Weighted Anderson clusters for a spin-(½, 1, 5/2, ½) Heisenberg strip with four sites, two triangles and two pentagons per cell

Each cell n ∈ ℤ has spins aₙ, bₙ, cₙ and dₙ of lengths ½, 1, 5/2 and ½ (ħ = 1), and

H = Σₙ [aₙ·bₙ + aₙ·cₙ + aₙ·dₙ + bₙ·cₙ + bₙ·aₙ₊₁ + cₙ·dₙ + dₙ·bₙ₊₁].

Bound the ground-state energy per cell, e, by sharing each coupling among its copies in a finite cluster, equally and then optimally.

Gaps come from the printed, rounded bounds.

If the translates of K add up to H, then e is at least K's lowest level. All bounds are verified and rounded outwards. On the consecutive sites a₁, b₁, c₁, d₁, a₂, b₂ (written a₁…b₂), equal shares give

K = (1/2) (a₁·b₁ + a₂·b₂) + a₁·c₁ + a₁·d₁ + b₁·c₁ + b₁·a₂ + c₁·d₁ + d₁·b₂.

The lowest sectors of K begin at −6.982 for total spin 0 (4 multiplets), −7.3512 for 1 (12), −7.215 for 2 (18) and −5.327 for 3 (18). So e ≥ −7.352.

The lowest multiplet has ⟨a₁·b₁⟩ = 0.49 and ⟨a₂·b₂⟩ = −0.89. To first order, moving part of a positive coupling to a copy with a higher mean raises the level. Optimizing and rounding gives

K = 1.5 a₁·b₁ − 0.5 a₂·b₂ + a₁·c₁ + a₁·d₁ + b₁·c₁ + b₁·a₂ + c₁·d₁ + d₁·b₂.

The lowest sectors of K begin at −5.679 for total spin 0, −6.410 for 1, −7.1813 for 2 and −6.336 for 3. So e ≥ −7.182. This cluster's −7.181 in the table below uses the shares before rounding.

Matrix-product states of bond dimension χ give e ≤ −6.321 (χ = 2), −6.758 (χ = 4), −6.842 (χ = 8), −6.860 (χ = 16), −6.864 (χ = 32) and −6.865 (χ = 48). For 8 of the 13 clusters tried, picked by their results, the table has the lower bound with equal shares, that level's total spin, and the bound with optimized shares. A gap is the distance to −6.865 as a fraction of |e| ≈ 6.865.

cluster | spins | states | equal shares | total spin | gap | optimized | gap | time
a₁…b₂ | 6 | 432 | −7.352 | 1 | 7.1% | −7.181 | 4.6% | 0.04 s
a₁…c₂ | 7 | 2592 | −7.114 | ½ | 3.6% | −7.064 | 2.9% | 0.1 s
a₁…d₂ | 8 | 5184 | −7.210 | 0 | 5.0% | −7.062 | 2.9% | 0.2 s
b₁…a₃ | 8 | 5184 | −7.154 | 0 | 4.2% | −7.016 | 2.2% | 0.2 s
c₁…b₃ | 8 | 5184 | −7.451 | 1 | 8.5% | −7.096 | 3.4% | 0.2 s
d₁…c₃ | 8 | 5184 | −7.142 | 0 | 4.0% | −7.002 | 2.0% | 0.2 s
d₁…d₃ | 9 | 10368 | −7.133 | ½ | 3.9% | −6.979 | 1.7% | 0.3 s
d₁…a₄ | 10 | 20736 | −7.093 | 0 | 3.3% | −6.979 | 1.7% | 0.9 s

So −6.979 ≤ e ≤ −6.865. The lower bound comes from the row d₁…a₄, whose shares are listed below. Optimized, a₁…c₂ already beats the −7.093 of ten spins with equal shares. The cluster c₁…b₃, which cuts a₁·c₁, a₁·d₁, b₁·c₁, b₁·a₂ on the left and a₃·c₃, a₃·d₃, b₃·c₃, b₃·a₄ on the right, leaves an optimized gap of 0.231, which is 1.7 times the 0.137 of d₁…c₃, which cuts a₁·d₁, b₁·a₂, c₁·d₁ on the left and a₃·d₃, b₃·a₄, c₃·d₃ on the right. On a₁…c₂ optimizing gains 0.050. With the rest kept equal, reweighting aₙ·bₙ alone recovers 7% of the unrounded gain; aₙ·cₙ alone, 79%; bₙ·cₙ alone, 53% (separate gains need not add up).

On d₁…a₄, the rounded shares below, listed from left to right, prove e ≥ −6.979. At the optimum, some state of the lowest level gives all copies of a term one mean. The means are uncertified.

term | copies' means at equal shares | new shares | common mean at the optimum | trial state
aₙ·bₙ | 0.45, 0.45 | 0.49, 0.51 | 0.465 | 0.459
aₙ·cₙ | −1.75, −1.65 | 0.28, 0.72 | −1.632 | −1.614
aₙ·dₙ | 0.24, 0.24 | 0.7, 0.3 | 0.229 | 0.224
bₙ·cₙ | −3.15, −3.19 | 0.81, 0.19 | −3.308 | −3.313
bₙ·aₙ₊₁ | −0.52, −0.71 | 0.99, 0.01 | −0.553 | −0.510
cₙ·dₙ | −1.66, −1.74 | 0.88, 0.12 | −1.656 | −1.648
dₙ·bₙ₊₁ | −0.71, −0.49 | 0.41, 0.59 | −0.524 | −0.463

With coupling J on dₙ·bₙ₊₁, the cluster a₁…b₂ has these rounded best shares. The upper bounds use χ ≤ 16.

J | equal-share bound | shares of aₙ·bₙ | e ≥ | e ≤
0.25 | −7.271 | 1.5, −0.5 | −6.783 | −6.592
0.5 | −7.229 | 1.5, −0.5 | −6.893 | −6.663
1.5 | −7.620 | 1.5, −0.5 | −7.538 | −7.120
2 | −7.995 | 1.5, −0.5 | −7.938 | −7.432